The vertical singlet–triplet gap of 1,4-dihydropyrazine, by partitioning

1,4-Dihydropyrazine, C₄H₆N₂, is the planar ring NH–CH–CH–NH–CH–CH, numbered 1 to 6 in that order. The ring atoms lie on a circle in the yz plane, with z pointing from its centre to N1 and numbers increasing from +z towards +y, and outside bonds are radial. Its bonds, and their symmetric copies, are N1–C2 = 1.41, C2–C3 = 1.35, N–H = 1.01 and C–H = 1.09 Å. Ĥ is the Coulomb Hamiltonian of 8 π electrons (36 more are frozen) in 6 orbitals: π₁² π₂² π₃² π₄² of Hartree–Fock (RHF) in cc-pVDZ, and the 2 virtual π combinations closest to the STO-3G space. Its rounded integrals define a finite-basis problem, not the continuum one. Energies are in mEh, with totals counted from E(RHF) = −263.808 Eh. The Fock levels are π₁ −551 (25% each on N1 and N4), π₂ −456 (42% each on N1 and N4), π₃ −362, π₄ −208 (25% each on N1 and N4), π₅ 277 and π₆ 390. Percentages are uncertified weights of orbitals on atoms and, below, of vectors in excitations i → a of the RHF determinant (only the largest are listed). The active orbitals are then relaxed to minimize the mean energy of the two states below (CASSCF), and keep their names.

Bound G = E(triplet) − E(singlet) between the lowest states of each spin in these orbitals (labels in D₂h), from growing sets of perturbatively selected configurations. Bounds are rounded outwards. Widths are taken from the printed bounds; other table entries, intermediate steps and diagnostics use unrounded values.

As an exception, the bounds on G come from the printed bounds on the two energies. The Ritz bound U is rounded up.

Each set starts from the heaviest configuration in its spin's lowest state, as found by an untimed diagonalization. The kept configurations give a Ritz bound U, with residual r. Replacing Ĥ's block among the others by anything smaller gives a lower bound, as a small Schur complement. Two choices are a flat floor q, and a scaled diagonal U + κ(D − U), with D each configuration's mean energy. The best q and κ are found from that whole block, and proved by Cholesky factorizations. For small r, the scaled bound is usually about U − e₂/κ, where e₂ = Σr²/(D − U) is the second-order correction.

The singlet (33 ¹Ag states) starts from RHF's occupations. Its largest second-order terms are 16.6 (π₃ π₄ → π₅ π₆), 8.11 (π₃² → π₅²) and 7.49 (π₄² → π₆²). With a residual norm of 190.18 and q = 182, the flat bound is 91.99 − √(90.01² + 190.18²) ≈ −118.5.
kept | ms | U | ‖r‖ | q | flat bound | e₂ | κ | scaled bound | state that limits κ
1 | 6 | 2.0 | 190 | 182 | −118.5 | 48.9 | 0.38 | −93.1 | 43% π₄² → π₅²
3 | 5 | −12.5 | 176 | 228 | −120.6 | 42.8 | 0.53 | −90.8 | 46% π₄² → π₅²
4 | 5 | −19.1 | 162 | 453 | −74.8 | 31.6 | 0.58 | −75.7 | 21% π₁ π₄ → π₅²
7 | 5 | −37.6 | 115 | 476 | −62.6 | 13.0 | 0.65 | −57.5 | 21% π₂ → π₆
10 | 5 | −47.1 | 79.1 | 492 | −59.4 | 5.39 | 0.70 | −55.2 | 19% π₂² → π₅²
15 | 5 | −51.3 | 38.8 | 519 | −54.1 | 1.06 | 0.73 | −52.9 | 29% π₁ π₂ π₄ → π₅² π₆
With 10 kept, the scaled bound is 2.7 under the uncertified −52.524, and the flat one 6.9. Plain U − e₂ is no bound: with 1 kept it gives −46.9, above that −52.524.

The triplet (28 ³B₃g states) starts from π₄ → π₅. Its largest second-order terms are 27.0 (π₃ → π₆), 8.88 (π₂ π₄ → π₅ π₆) and 7.29 (π₃ π₄² → π₅² π₆). With a residual norm of 175.76 and q = 287, the flat bound is 196.51 − √(90.49² + 175.76²) ≈ −1.2.
kept | ms | U | ‖r‖ | q | flat bound | e₂ | κ | scaled bound | state that limits κ
1 | 5 | 106.1 | 176 | 287 | −1.2 | 61.5 | 0.49 | 17.7 | 43% π₃ → π₆
2 | 4 | 81.3 | 156 | 382 | 14.6 | 36.1 | 0.62 | 29.7 | 47% π₁ → π₅
4 | 5 | 68.1 | 130 | 508 | 32.0 | 20.0 | 0.65 | 38.4 | 46% π₂ π₄ → π₅ π₆
8 | 5 | 55.5 | 84.2 | 588 | 42.2 | 7.03 | 0.71 | 45.4 | 38% π₂ π₃ → π₅²
11 | 5 | 51.9 | 65.3 | 608 | 43.5 | 4.08 | 0.74 | 45.8 | 34% π₁ π₂ → π₅ π₆
15 | 5 | 49.7 | 54.8 | 899 | 45.9 | 2.36 | 0.79 | 46.5 | 31% π₂² π₄ → π₅ π₆²
With 11 kept, the scaled bound is 1.5 under the uncertified 47.316, and the flat one 3.8. Plain U − e₂ is no bound: with 4 kept it gives 48.1, above that 47.316. Ignoring the signs outside the kept 11, as Gershgorin's discs do, would cut κ from 0.74 to 0.51.

Factorizations show that no other symmetry of either spin in this space falls below its bound. Row by row, with the better lower bound, G lies in [15.7, 199.2], [42.2, 172.1], [57.5, 142.9], [83.0, 113.0], [92.9, 107.1] and [97.8, 102.6]. The last is [2.66, 2.80] eV, with a width of 4.8% of the uncertified |G| = 99.84 mEh. In this space the singlet is lower, as row 1 is the first to show.